The lowest S level of four bosons on a centre of charge 16, from its neighbours in Z

Four identical spinless bosons of unit mass and charge −1 move around a fixed charge Z = 16. In the continuum and in atomic units, H = Σᵢ(pᵢ²/2 − 16/rᵢ) + Σᵢ<ⱼ 1/rᵢⱼ. The sector S has L = 0 and even parity, with multiplets at E₁ ≤ E₂ ≤ …. Separate calculations give lower bounds on E₁ for two other values of the attracting charge Z, and for each a trial state with kinetic energy at most T, ⟨Σ1/rᵢ⟩ at least A and repulsion at most B:
Z | E₁ ≥ | T | A | B
10 | −164.7739 | 164.7739 | 36.2502 | 32.9554
18 | −582.7756 | 582.7755 | 68.2501 | 62.9515
What do these prove about E₁ at Z = 16, with no new integrals?

Bounds are rounded outwards (lower ones down, upper ones up), with square roots rounded up and E₁/Z² down. Gaps come from the printed bounds.

E₁ is a minimum over states, so each row gives an upper bound T − 16A + B. Shrinking all lengths by s makes that s²T − s(16A − B), whose least value is −(16A − B)²/(4T).
From Z = 10: 16A − B = 547.0478, so E₁ ≤ −382.2739 as it stands, and E₁ ≤ −454.0483 at s ≈ 1.6600.
From Z = 18: 16A − B = 1029.0501, so E₁ ≤ −446.2746 as it stands, and E₁ ≤ −454.2675 at s ≈ 0.8829.

Without repulsion the sector begins with 1s⁴ at −512, so E₁ ≥ −(2)Z² ≥ −512. Gaps below are measured from −454.2675, relative to the 57.7325 between these two.

1. In lengths 1/Z, H/Z² has a unit attracting charge and a positive repulsion of strength 1/Z. So E₁/Z² can only rise as Z falls, and E₁ ≥ (8/9)² × (−582.7756) ≥ −460.4647, a gap of 11%.
2. A minimum of linear functions of Z is concave, and lies above its chords. As 16 = (1/4)·10 + (3/4)·18, E₁ ≥ (1/4)(−164.7739) + (3/4)(−582.7756) ≥ −478.2752, a gap of 42%. Even −(2)Z² alone would lose (2) × 6 × 2 = 24.0 to this chord, against the 24.0 lost here.
3. Likewise E₁/Z² is concave in 1/Z. As 1/16 = (5/32)/10 + (27/32)/18, E₁ ≥ 256[(5/32)(−1.6477390) + (27/32)(−1.7986902)] ≥ −454.4267, a gap of 0.28%.
4. By the dilation above, √(−E₁) is a maximum of the linear functions (ZA − B)/(2√T), so it's convex in Z. Then √(−E₁) ≤ (1/4) × 12.836429 + (3/4) × 24.140746, and E₁ ≥ −454.3151, a gap of 0.082%.
5. Its slope never exceeds the limit √(2), so Z = 10 alone gives √(−E₁) ≤ 12.836429 + 6 × 1.414214, and E₁ ≥ −454.6155, a gap of 0.60%.

Thus −454.3151 ≤ E₁ ≤ −454.2675, by step 4. Uncertified, an interpolation of separate variational energies at Z = 4, 6, 10 and 18 gives E₁ ≈ −454.2752, and step 4 with those energies as inputs gives −454.3149. So of the gap of 0.0476, about 0.0077 is in the borrowed trial state, 0.0397 in the chord and 0.0002 in the given lower bounds.